Magnetization curves of an Ising model on the simple cubic lattice, with J₁, J₃, J₄ and J₅

The infinite simple cubic lattice consists of the integer points (x, y, z), with metric R² = x² + y² + z². Each site has a spin σ = ±1, and H = Σ J σᵢσⱼ, counting each pair once, with couplings labelled by symmetry class.

class | R² | example | pairs per site
1 | 1 | (0,0,0) to (1,0,0) | 3
3 | 3 | (0,0,0) to (1,1,1) | 4
4 | 4 | (0,0,0) to (2,0,0) | 3
5 | 5 | (0,0,0) to (2,1,0) | 12

Bound the least energy per site E₀ at each magnetization M from 0 to 1, for (J₁, J₃, J₄, J₅) = (6, 1, 3, 3), (6, −2, 1, 1), (8, −1, 1, 1), (3, −1, 1, −1), (20, −8, 6, 1) and (4, −1, 2, 1).

With spatial averages M = ⟨σ⟩ and C = ⟨σᵢσⱼ⟩, the energy per site is E = 3J₁C₁ + 4J₃C₃ + 3J₄C₄ + 12J₅C₅. An inequality that holds in every state of a small cluster can be averaged over all the cluster's symmetry images. That makes it a linear constraint on these moments in any configuration, periodic or not. Below, a, b, c, … are the values on a cluster's sites, in order, and brackets give the classes of their pairs. Coexisting domains of two structures attain the chord between their points (M, E). Kanamori's method proves a chord to be E₀ by writing E minus the chord as a sum of nonnegative terms.

For (6, 1, 3, 3), E = 18C₁ + 4C₃ + 9C₄ + 36C₅. A search of periodic cells suggests these structures, with moments (M, C₁, C₃, C₄, C₅):
I: σ = −1 only where x + y + z ≡ 0 mod 2 (2-site cell, rock-salt order); (0, −1, −1, 1, −1); E = −49
II: σ = −1 only where x + y − z ≡ 0 mod 4 (4-site cell); (1/2, 0, 0, 0, 0); E = 0
III: σ = +1 everywhere; (1, 1, 1, 1, 1); E = 67

On the pair a (0,0,0), b (2,1,0) [in class 5], L₁ = ⟨(1−a)(1−b)⟩ = 1 − 2M + C₅ ≥ 0.
On (0,0,0), (1,1,1) [in class 3], L₂ = ⟨(1−a)(1−b)⟩ = 1 − 2M + C₃ ≥ 0.
On (0,0,0), (1,0,0) [in class 1], L₃ = ⟨(1−a)(1−b)⟩ = 1 − 2M + C₁ ≥ 0.
On the 4-site cluster a (−1,0,0), b (0,0,0), c (1,0,0), d (0,2,0) [ab, bc in class 1; ac, bd in 4; ad, cd in 5], ⟨(a+b+c+d−1)²⟩ = 5 − 8M + 4C₁ + 4C₄ + 4C₅ ≥ 1, as the sum is odd, so L₄ = 1 − 2M + C₁ + C₄ + C₅ ≥ 0.
Chord I–II is exact, as E − (98M − 49) = 27L₁ + 4L₂ + 9L₃ + 9L₄ ≥ 0.
On (0,0,0), (2,0,0) [in class 4], L₅ = ⟨(1−a)(1−b)⟩ = 1 − 2M + C₄ ≥ 0.
Chord II–III is exact, as E − (134M − 67) = 36L₁ + 4L₂ + 18L₃ + 9L₅ ≥ 0.

So in a field, with energy E − hM, M = 0 for 0 < h < 98, M = 1/2 for 98 < h < 134 and M = 1 for h > 134. A linear program at fixed M also bounds E₀, starting from the range that the one-site moment leaves each term alone (Fréchet's inequalities). The table gives its bound at the M of I and II as larger clusters are admitted, and the worst gap there, relative to the 49 by which I beats a random arrangement with the same M, which has E = 0.

M | 0 | 1/2 | gap
each term alone (Fréchet) | −67 | 0 | 37%
plus L on ≤ 4 sites | −49 | 0 | 0

For (6, −2, 1, 1), E = 18C₁ − 8C₃ + 3C₄ + 12C₅. The candidates are:
I: M = 0, E = −19
IV: σ = −1 only at (0,0,0), with periods (1,1,1), (1,−1,1), (−1,1,1) (4-site cell); (1/2, 0, 1, 1, 0); E = −5
III: M = 1, E = 25

On a (0,0,0), b (1,0,0), c (2,0,0), d (0,1,0), e (0,0,1), f (1,1,1) [ab, ad, ae, bc in 1; bd, be, bf, de, df, ef in a further class 2, with R² = 2; af, cf in 3; ac in 4; cd, ce in 5], ⟨(a+b+c+d+e−f−1)²⟩ = 7 − 8M + 8C₁ − 4C₃ + 2C₄ + 4C₅ ≥ 1, so L₆ = 3 − 4M + 4C₁ − 2C₃ + C₄ + 2C₅ ≥ 0.
Chord I–IV is exact, as E − (28M − 19) = 4L₁ + 2L₃ + 4L₆ + (1 − C₄) ≥ 0.
On (0,0,0), (2,0,0), (1,1,1) [ac, bc in 3; ab in 4], (a+b−c)² ≥ 1 gives L₇ = 1 − 2C₃ + C₄ ≥ 0.
Chord IV–III is exact, as E − (60M − 35) = 12L₁ + 18L₃ + 3L₇ + 2(1 − C₃) ≥ 0.
So M = 0 for 0 < h < 28, M = 1/2 for 28 < h < 60 and M = 1 for h > 60. At M = 0 the linear program's bound, with Fréchet's inequalities always kept, drops from −19 to −35 without L₆. No other single L matters there.

For (8, −1, 1, 1), E = 24C₁ − 4C₃ + 3C₄ + 12C₅. The candidates are:
I: M = 0, E = −29
IV: M = 1/2, E = −1
V: σ = −1 only at (0,0,0), (1,1,1), with periods (2,2,0), (2,0,2), (0,2,2) (16-site cell); (3/4, 1/2, 3/4, 1/2, 1/2); E = 33/2
III: M = 1, E = 35

On a (1,0,−1), b (0,−1,0), c (1,−1,0), d (2,−1,0), e (0,0,0), f (1,0,0), g (2,0,0), k (0,1,0), l (1,1,0), m (2,1,0), o (0,0,1), p (1,0,1), add these lines, whose means follow the arrows:
  −2(d + m) − 3(c + l) − 4(b + k) − 6o − 12(e + f + g) → −60M
  6(ef + fg) + 4eo + 3(be + ek) + 2(bc + cf + dg + fl + gm + kl + op) + af + cd + fp + lm → 40C₁
  −(ab + ad + ak + am + bp + dp + kp + mp) − 2(co + lo) → −12C₃
  6eg + ap + bk + cl → 9C₄
  4go + 2(ao + bg + gk) + bl + ck + de + em → 14C₅
  2(bf + fk + fo) + ce + cg + el + gl − (ac + ae + ag + al + bo + cp + ep + gp + ko + lp) → 0, in class 2
Over 2¹² states the least sum is −33, so L₈ = 33 − 60M + 40C₁ − 12C₃ + 9C₄ + 14C₅ ≥ 0.
Chord I–IV is exact, as E − (56M − 29) = (22/3)L₁ + (32/3)L₃ + (1/3)L₈ ≥ 0.
On a (1,0,−1), b (1,−1,0), c (0,0,0), d (2,0,0), e (0,1,0), f (1,1,0), g (2,1,0), k (0,0,1), l (1,0,1), m (2,0,1), o (0,1,1), p (2,1,1), add:
  −(a + b + f + l) − 4(e + g + k + m) − 5(c + d + o + p) → −40M
  ce + ck + dg + dm + ef + eo + fg + gp + kl + ko + lm + mp → 12C₁
  −(ae + ag + bk + bm + el + fk + fm + gl) → −8C₃
  2(eg + km) + al + bf + cd + op → 8C₄
  ak + am + be + bg + cg + cm + de + dk + ep + go + kp + mo → 12C₅
  co + dp − (ek + gm) → 0, in class 2
  cp + do − (em + gk) → 0, in a further class 6, with R² = 6
Over 2¹² states the least sum is −20, so L₉ = 5 − 10M + 3C₁ − 2C₃ + 2C₄ + 3C₅ ≥ 0.
Chord IV–V is exact, as E − (70M − 36) = 9L₁ + 21L₃ + L₇ + L₉ ≥ 0.
Chord V–III is exact, as E − (74M − 39) = 12L₁ + 24L₃ + L₅ + 2L₇ ≥ 0.
So M = 0 for 0 < h < 56, M = 1/2 for 56 < h < 70, M = 3/4 for 70 < h < 74 and M = 1 for h > 74.

For (3, −1, 1, −1), E = 9C₁ − 4C₃ + 3C₄ − 12C₅. The candidates are:
VI: σ = +1 only where x + y − z ≡ 0 mod 3 (3-site cell); (−1/3, −1/3, 0, −1/3, 1/3); E = −8
VII: σ = −1 only where x + y − z ≡ 0 mod 3 (3-site cell); (1/3, −1/3, 0, −1/3, 1/3); E = −8
III: M = 1, E = −4

On (0,0,0), (2,0,0), (1,2,0) [ab in 4; ac, bc in 5], (a+b−c)² ≥ 1 gives L₁₀ = 1 + C₄ − 2C₅ ≥ 0.
On (0,0,0), (1,0,0), (2,0,0) [ab, bc in 1; ac in 4], (a+b+c)² ≥ 1 gives L₁₁ = 1 + 2C₁ + C₄ ≥ 0.
On a (0,0,−1), b (0,−1,0), c (0,0,0), d (1,0,0), e (2,0,0), f (0,1,0), g (0,0,1) [ac, bc, cd, cf, cg, de in 1; ab, ad, af, bd, bg, df, dg, fg in 2; ag, bf, ce in 4; ae, be, ef, eg in 5], ⟨(a+b+c−d−e+f+g)²⟩ = 7 + 8C₁ + 2C₄ − 8C₅ ≥ 1, so L₁₂ = 3 + 4C₁ + C₄ − 4C₅ ≥ 0.
On a (0,0,−1), b (1,0,−1), c (0,−1,0), d (1,−1,0), e (−1,0,0), f (0,0,0), g (1,0,0), k (2,0,0), l (0,1,0), m (1,1,0), o (0,0,1), p (1,0,1), add:
  10(ef + gk) + 6(af + bg + cf + dg + fl + fo + gm + gp) − 4(ab + cd + lm + op) − 8fg → 44C₁
  −4(ad + am + bc + bl + cp + do + lp + mo) → −32C₃
  5(ao + bp + cl + dm) − 4(eg + fk) → 12C₄
  −4(ap + bo + cm + dl) − 6(ak + be + ck + de + em + ep + kl + ko) → −64C₅
  5(ac + al + bd + bm + co + dp + lo + mp) + 3(ae + bk + ce + dk + el + eo + km + kp) − 8(ag + bf + cg + df + fm + fp + gl + go) → 0, in class 2
Over 2¹² states the least sum is −40, so L₁₃ = 10 + 11C₁ − 8C₃ + 3C₄ − 16C₅ ≥ 0.
Chord VI–VII is exact, as E + 8 = (1/2)L₁₀ + (1/4)L₁₁ + (3/4)L₁₂ + (1/2)L₁₃ ≥ 0.
On a (−1,−1,0), b (0,0,0), c (1,0,0), d (0,1,0) [bc, bd in 1; ab, cd in 2; ac, ad in 5], ⟨(b+c+d−a−1)²⟩ = 5 − 4M + 4C₁ − 4C₅ ≥ 1, so L₁₄ = 1 − M + C₁ − C₅ ≥ 0.
Chord VII–III is exact, as E − (6M − 10) = (5/2)L₃ + (3/2)L₁₀ + (1/2)L₁₃ + L₁₄ ≥ 0.
So M = 1/3 for 0 < h < 6 and M = 1 for h > 6. At M = 1/3 the linear program's bound drops from −8 to −124/15 without L₁₀ and −10 without L₁₃. No other single L matters there.

For (20, −8, 6, 1), E = 60C₁ − 32C₃ + 18C₄ + 12C₅. The candidates are:
VIII: σ = −1 only where y + z ≡ 0 mod 2 (2-site cell); (0, −1/3, 1, 1, −1/3); E = −38
IX: σ = −1 only at (0,0,0), (0,1,0), (1,0,1), (0,1,2), (1,0,3), (1,1,3), with periods (2,2,0), (2,0,2), (0,2,2) (16-site cell); (1/4, −1/6, 3/4, 1/2, −1/6); E = −27
IV: M = 1/2, E = −14
V: M = 3/4, E = 21
III: M = 1, E = 58

On a (0,0,−1), b (1,0,−1), c (0,−1,0), d (1,−1,0), e (0,0,0), f (1,0,0), g (0,1,0), k (1,1,0), l (0,0,1), m (1,0,1), add:
  −(a + b + c + d + g + k + l + m) − 4(e + f) → −16M
  4ef + 2(ae + bf + ce + df + eg + el + fk + fm) + ab + cd + gk + lm → 24C₁
  −2(ad + ak + bc + bg + cm + dl + gm + kl) → −16C₃
  2(al + bm + cg + dk) → 8C₄
Over 2¹⁰ states the least sum is −16, so L₁₅ = 2 − 2M + 3C₁ − 2C₃ + C₄ ≥ 0.
On the sites of L₁₅, add:
  −(a + b + c + d + g + k + l + m) − 4(e + f) → −16M
  4ef + 2(ab + cd + gk + lm) + ae + bf + ce + df + eg + el + fk + fm → 20C₁
  −(ad + ak + bc + bg + cm + dl + gm + kl) → −8C₃
  al + bm + cg + dk → 4C₄
  am + bl + ck + dg → 4C₅
  af + be + cf + de + ek + em + fg + fl − (ac + ag + bd + bk + cl + dm + gl + km) → 0, in class 2
Over 2¹⁰ states the least sum is −12, so L₁₆ = 3 − 4M + 5C₁ − 2C₃ + C₄ + C₅ ≥ 0.
On a (1,0,−1), b (1,−1,0), c (0,0,0), d (1,0,0), e (2,0,0), f (0,1,0), g (1,1,0), k (2,1,0), l (0,0,1), m (1,0,1), o (2,0,1), p (0,1,1), r (1,1,1), s (2,1,1), add:
  2d + a + b − (g + m) − 2(c + e + r) − 3(f + k + l + o) − 4(p + s) → −24M
  3(fg + fp + gk + ks + lm + lp + mo + os) + 2(cf + cl + ek + eo + pr + rs) + ad + bd + gr + mr − (dg + dm) → 38C₁
  −2(af + ak + bl + bo + dp + ds + fm + gl + go + km) → −20C₃
  5(fk + lo) + 4ps + 2ce + am + bg → 18C₄
  3(fs + kp + ls + op) + 2(ck + co + ef + el) + al + ao + bf + bk − (ar + br) → 22C₅
  2(cp + es) + fr + gp + gs + kr + lr + mp + ms + or − (df + dk + dl + do) − 2(ag + bm + dr + gm) → 0, in class 2
  2(cs + ep) − (ap + as + bp + bs) → 0, in class 6
Over 2¹⁴ states the least sum is −22, so L₁₇ = 11 − 12M + 19C₁ − 10C₃ + 9C₄ + 11C₅ ≥ 0.
Chord VIII–IX is exact, as E − (44M − 38) = L₇ + 6L₁₅ + (13/2)L₁₆ + (1/2)L₁₇ ≥ 0.
On a (1,0,−1), b (1,−1,0), c (0,0,0), d (1,0,0), e (2,0,0), f (0,1,0), g (1,1,0), k (2,1,0), l (0,0,1), m (1,0,1), o (2,0,1), p (0,1,1), r (2,1,1), add:
  −3(a + b + f + g + k + l + m + o) − 6(c + e + p + r) → −48M
  3(fp + kr + lp + or) + 2(ad + bd + dg + dm) + cf + cl + ek + eo + fg + gk + lm + mo → 28C₁
  −2(af + ak + bl + bo + fm + gl + go + km) − 4(dp + dr) → −24C₃
  6pr + 3(am + bg + fk + lo) + 2ce → 20C₄
  3(fr + kp + lr + op) + al + ao + bf + bk + ck + co + ef + el → 20C₅
  2(cp + er) + ac + ae + bc + be + cg + cm + eg + em − (gp + gr + mp + mr) − 2(df + dk + dl + do) → 0, in class 2
  2(cr + ep) − (ap + ar + bp + br) → 0, in class 6
Over 2¹³ states the least sum is −28, so L₁₈ = 7 − 12M + 7C₁ − 6C₃ + 5C₄ + 5C₅ ≥ 0.
Chord IX–IV is exact, as E − (52M − 40) = 6L₁₅ + 7L₁₆ + L₁₈ ≥ 0.
Chord IV–V is exact, as E − (140M − 84) = 6L₁ + 54L₃ + 14L₇ + 2L₉ ≥ 0.
Chord V–III is exact, as E − (148M − 90) = 12L₁ + 60L₃ + 2L₅ + 16L₇ ≥ 0.
So M = 0 for 0 < h < 44, M = 1/4 for 44 < h < 52, M = 1/2 for 52 < h < 140, M = 3/4 for 140 < h < 148 and M = 1 for h > 148. At M = 0 the linear program's bound drops from −38 to −1618/41 without L₁₅, −42 without L₁₆ and −40 without L₁₇. No other single L matters there.

For (4, −1, 2, 1), E = 12C₁ − 4C₃ + 6C₄ + 12C₅. The candidates are:
I: M = 0, E = −14
II: M = 1/2, E = 0
V: M = 3/4, E = 12
III: M = 1, E = 26

On the sites of L₁₃, add:
  −8(a + b + c + d + l + m + o + p) − 12(e + f + g + k) → −112M
  5(af + bg + cf + dg + fl + fo + gm + gp) + 3(ab + cd + lm + op) → 52C₁
  −2(ad + am + bc + bl + cp + do + lp + mo) → −16C₃
  8(eg + fk) + 4(ao + bp + cl + dm) → 32C₄
  5(ak + be + ck + de + em + ep + kl + ko) + 3(ap + bo + cm + dl) → 52C₅
Over 2¹² states the least sum is −56, so L₁₉ = 14 − 28M + 13C₁ − 4C₃ + 8C₄ + 13C₅ ≥ 0.
On a (0,0,−1), b (1,0,−1), c (0,1,−1), d (1,1,−1), e (0,−1,0), f (1,−1,0), g (−1,0,0), k (2,0,0), l (−1,1,0), m (2,1,0), o (0,2,0), p (1,2,0), r (0,0,1), s (1,0,1), t (0,1,1), u (1,1,1), add:
  −3(e + f + g + k + l + m + o + p) − 10(a + b + c + d + r + s + t + u) → −104M
  3(ab + ac + bd + cd + rs + rt + su + tu) + ef + gl + km + op → 28C₁
  −(af + al + be + bm + cg + cp + dk + do + es + fr + gt + ku + lr + ms + ou + pt) → −16C₃
  4(ar + bs + ct + du) → 16C₄
  3(as + at + br + bu + cr + cu + ds + dt) + 2(ak + ao + bg + bp + ce + cm + df + dl + et + fu + gs + kr + lu + mt + or + ps) → 56C₅
Over 2¹⁶ states the least sum is −52, so L₂₀ = 13 − 26M + 7C₁ − 4C₃ + 4C₄ + 14C₅ ≥ 0.
On a cluster of 12 sites, optimized weights (not listed), checked on all 2¹² states, give L₂₁ = 13 − 26M + 15C₁ − 4C₃ + 4C₄ + 6C₅ ≥ 0.
Chord I–II is exact, as E − (28M − 14) = (2/3)L₄ + (1/3)L₁₉ + (3/8)L₂₀ + (7/24)L₂₁ ≥ 0.
Chord II–V is exact, as E − (48M − 24) = 6L₁ + 6L₃ + 2L₅ + 2L₉ ≥ 0.
Chord V–III is exact, as E − (56M − 30) = 12L₁ + 12L₃ + 4L₅ + 2L₇ ≥ 0.
So M = 0 for 0 < h < 28, M = 1/2 for 28 < h < 48, M = 3/4 for 48 < h < 56 and M = 1 for h > 56.

The searches whose results were kept took 4 s.